Certifying the spin gap of a seven-site cluster with 16 bonds in the Hubbard model

The seven sites have one orbital each, and the 16 bonds are 1–2–…–7, 1–4, 1–6, 1–7, 2–4, 2–6, 2–7, 3–6, 3–7, 4–7 and 5–7. The Hamiltonian is H = −t Σ hᵢⱼ + U Σ nᵢ↑nᵢ↓, where hᵢⱼ = Σσ (c†ᵢσ cⱼσ + h.c.) hops along a bond. Here t = −1 and U = 4, so energies are in units of |t|.

For seven electrons in this finite lattice model, E(S) is the lowest energy with total spin S. Which spin lies lowest, and by how much?

Bounds are rounded outwards (lower ones down, upper ones up, after a tiny safety margin that can shift even round values). Gaps and percentages come from the rounded numbers.

The one-electron levels are −2.5114, −1.3795, −1.2178, 0 (twice), 0.4029 and 4.7058, so seven free electrons leave an open shell, with one in the two orbitals at 0. That level is spanned by |1⟩ − |3⟩ and |4⟩ − |6⟩, which share no site. The odd ring on sites 2, 3 and 6 puts the graph outside Lieb's theorem.

S | multiplets | free electrons | E(S) ≤ (numerical eigenvector)
1/2 | 784 | −10.22 | −4.892
3/2 | 392 | −9.00 | −4.677
5/2 | 48 | −7.22 | −4.084
7/2 | 1 | 0.00 | 0.001

The trial states suggest Δ = E(3/2) − E(1/2) ≈ 0.215, but a positive lower bound on Δ needs a lower bound on E(3/2) above −4.892. We minimize ⟨H⟩ over moments for which ⟨A†B⟩ is a positive semidefinite matrix, and verify the dual solution in interval arithmetic. The sector enters as ⟨A†Z⟩ = 0 for Z = Σnᵢ − 7 and the total Sᶻ − S and S⁺, which annihilate a multiplet's top state. Moments are averaged over the four permutations of the sites that preserve H. Rung 0 draws A and B from 1, cᵢσ, nᵢ, nᵢ↑nᵢ↓, cᵢ↑cᵢ↓ and the spins Sᵢ, and each later rung adds a family, all together with adjoints, spin-rotated images and i ↔ j.

rung | added | moments | seconds | E(1/2) ≥ | E(3/2) ≥ | Δ ≥ | Δ ≤
0 | – | 165 and 165 | 0.1 | −9.541 | −8.712 | −3.820 | 4.864
1 | nᵢ↓cᵢ↑ on the 7 sites | 233 and 233 | 0.2 | −6.397 | −5.795 | −0.903 | 1.720
2 | Sᶻᵢcⱼ↑ + S⁻ᵢcⱼ↓ on the 16 bonds | 791 and 791 | 1.3 | −5.517 | −5.083 | −0.191 | 0.840
3 | Sᶻᵢcₖ↑ + S⁻ᵢcₖ↓ on the 5 pairs i, k two bonds apart | 1071 and 1071 | 2.2 | −5.241 | −4.924 | −0.032 | 0.564
4 | c†ᵢσ cⱼσ′ and cᵢσ cⱼσ′ on the 16 bonds | 1442 and 1442 | 4.6 | −5.214 | −4.868 | 0.024 | 0.537
5 | c†ⱼ↓cᵢ↑cᵢ↓ on the 16 bonds | 2140 and 2140 | 10 | −5.107 | −4.807 | 0.085 | 0.430
6 | nᵢcⱼ↑ on the 16 bonds | 3064 and 3064 | 26 | −5.080 | −4.776 | 0.116 | 0.403

Rung 4 is the first to prove Δ > 0, and the last bracket is 133% as wide as the expected gap. For the other spins, rung 1 without the condition on S⁺ gives E(S) ≥ −4.239 for all S ≥ 5/2. So the ground state is a doublet, and these bounds put every other spin at least 0.116 higher. Here the sectors are small enough for verified Cholesky factorizations of H − E. With the numerical eigenvectors they give −4.8923 ≤ E(1/2) ≤ −4.8922 and −4.6773 ≤ E(3/2) ≤ −4.6772, so 0.2149 ≤ Δ ≤ 0.2151. The differences of each rung's two lower bounds, 0.602, 0.434, 0.317, 0.346, 0.300 and 0.304 from rung 1 on, are only estimates. At rung 5, a rotation-invariant mixture with only ⟨S²⟩ ≥ 15/4 has 926 moments and gives E(3/2) ≥ −4.937, a loss of 0.130. Keeping Sᶻ = 3/2 but dropping the condition on S⁺ gives −4.808, a loss of 0.001.

Some uncertified moments at rung 6, beside the symmetry-averaged trial states', are:

moment | S = 1/2, optimum | S = 1/2, trial | S = 3/2, optimum | S = 3/2, trial
⟨Sᶻ₁⟩ | 0.152 | 0.283 | 0.249 | 0.261
⟨Sᶻ₂⟩ | −0.040 | −0.107 | 0.079 | −0.030
⟨Sᶻ₄⟩ | 0.075 | −0.001 | 0.274 | 0.333
⟨Sᶻ₅⟩ | 0.033 | 0.086 | 0.046 | −0.045
⟨Sᶻ₇⟩ | 0.054 | −0.044 | 0.328 | 0.387
⟨h₁₂⟩ | −0.793 | −0.903 | −0.737 | −0.909
⟨h₁₄⟩ | −0.423 | −0.371 | −0.449 | −0.411
⟨h₁₇⟩ | −0.384 | −0.411 | −0.366 | −0.332
⟨h₂₄⟩ | −0.398 | −0.398 | −0.339 | −0.264
⟨h₂₇⟩ | −0.171 | −0.133 | −0.254 | −0.294
⟨h₄₅⟩ | −0.522 | −0.401 | −0.737 | −0.846
⟨h₄₇⟩ | −0.512 | −0.571 | −0.255 | −0.157
⟨h₅₇⟩ | −0.957 | −1.256 | −0.638 | −0.655
electrons per orbital at −2.5114 | 1.813 | 1.778 | 1.835 | 1.811
electrons per orbital at −1.3795 | 1.649 | 1.771 | 1.453 | 1.486
electrons per orbital at −1.2178 | 1.487 | 1.613 | 1.254 | 1.266
electrons per orbital at 0.0000 | 0.752 | 0.653 | 0.940 | 1.000
electrons per orbital at 0.4029 | 0.457 | 0.434 | 0.498 | 0.355

For other values of U the first rungs give these lower bounds on Δ.

U | E(1/2) ≤ | E(3/2) ≤ | difference | rung 1 | rung 2 | rung 3 | rung 4 | rung 5
−8 | −29.518 | −23.140 | 6.378 | 5.656 | 5.901 | 5.997 | 6.136 | 6.223
−2 | −14.296 | −12.179 | 2.117 | 1.856 | 1.969 | 2.019 | 2.083 | 2.102
1 | −8.503 | −7.635 | 0.868 | 0.684 | 0.811 | 0.837 | 0.858 | 0.863
2 | −7.041 | −6.471 | 0.570 | 0.051 | 0.386 | 0.462 | 0.522 | 0.543
8 | −3.069 | −2.762 | 0.307 | −1.105 | −0.086 | 0.120 | 0.142 | 0.184
16 | −1.753 | −1.474 | 0.279 | −0.738 | 0.106 | 0.232 | 0.241 | 0.249